A one-dimensional mixture of three Bose gases with contact repulsion

Spinless particles fill an infinite line, with ħ = 1, total density 1 and pair potentials λc δ(x − x′). We bound the ground-state energy per particle, E, at λ = 0.02, 0.1, 0.5 and 10.

Species | Density | Mass | c with A | c with B | c with C
A (boson) | 0.2 | 1 | 2 | 2 | 2
B (boson) | 0.4 | 1 | 2 | 4 | 2
C (boson) | 0.4 | 1.25 | 2 | 2 | 2

Bounds on E and e(γ) are rounded outwards (lower ones down, upper ones up). Gaps come from the printed numbers.

A Lieb–Liniger gas of density n, inverse mass μ and coupling g has the energy density μn³e(γ)/2, with γ = g/(μn). Here e rises from γ at weak coupling to π²/3, and is enclosed from its integral equation, at the unrounded γ. The lowest state of any symmetry is bosonic, so this is a lower bound for any set of species that share μ and g. Split H into such pieces, where the μ's of those that hold a species add to at most its 1/mass, and the g's of those that hold a pair to at most its λc. The pieces' energies add to a lower bound.

λ | Piece | n | μ | g | γ | e(γ) ≥ | Energy
0.02 | ABC | 1 | 0.73 | 0.04 | 0.0548 | 0.04954 | 0.018082
0.02 | B | 0.4 | 0.27 | 0.04 | 0.370 | 0.2835 | 0.002449
So E ≥ 0.02053.
0.1 | ABC | 1 | 0.77 | 0.2 | 0.260 | 0.2079 | 0.08004
0.1 | B | 0.4 | 0.23 | 0.2 | 2.17 | 1.109 | 0.00816
So E ≥ 0.0882.
0.5 | ABC | 1 | 0.8 | 1 | 1.25 | 0.7557 | 0.30228
0.5 | B | 0.4 | 0.2 | 1 | 12.5 | 2.461 | 0.01575
So E ≥ 0.3180.
10 | ABC | 1 | 0.8 | 18.6 | 23.3 | 2.792 | 1.1168
10 | AB | 0.6 | 0.2 | 1.4 | 11.7 | 2.416 | 0.0522
So E ≥ 1.169. Unused coupling: AC 1.4, BB 20, BC 1.4, CC 1.4.

From above, a group of species shares one Lieb–Liniger wavefunction, with μ averaged over its particles and g over its pairs. Groups that overlap are independent, and add the mean field λc n n′ for each two of their species.

λ | Group | n | μ | g | γ | e(γ) ≤ | Energy
0.02 | ABC | 1 | 0.92 | 0.0464 | 0.0504 | 0.04580 | 0.021068
So E ≤ 0.02107.
0.1 | ABC | 1 | 0.92 | 0.232 | 0.252 | 0.2026 | 0.09320
So E ≤ 0.0932.
0.5 | ABC | 1 | 0.92 | 1.16 | 1.26 | 0.7608 | 0.34997
So E ≤ 0.3500.
10 | ABC | 1 | 0.92 | 23.2 | 25.2 | 2.828 | 1.3009
So E ≤ 1.301.

Method | λ = 0.02 | λ = 0.1 | λ = 0.5 | λ = 10
E ≥, pieces of one species (0.03 s per λ) | 0.00867 | 0.0342 | 0.0991 | 0.192
E ≥, pieces of up to two species (0.06 s) | 0.01733 | 0.0721 | 0.2357 | 0.673
E ≥, pieces of up to three species (0.07 s) | 0.02053 | 0.0882 | 0.3180 | 1.169
E ≤, all independent | 0.02148 | 0.0983 | 0.4192 | 6.593
E ≤, one group | 0.02107 | 0.0932 | 0.3500 | 1.301
E ≤, all apart | 0.02437 | 0.1061 | 0.3847 | 1.314
E ≤, best grouping | 0.02107 | 0.0932 | 0.3500 | 1.301
best gap/upper bound | 2.6% | 5.4% | 9.1% | 10%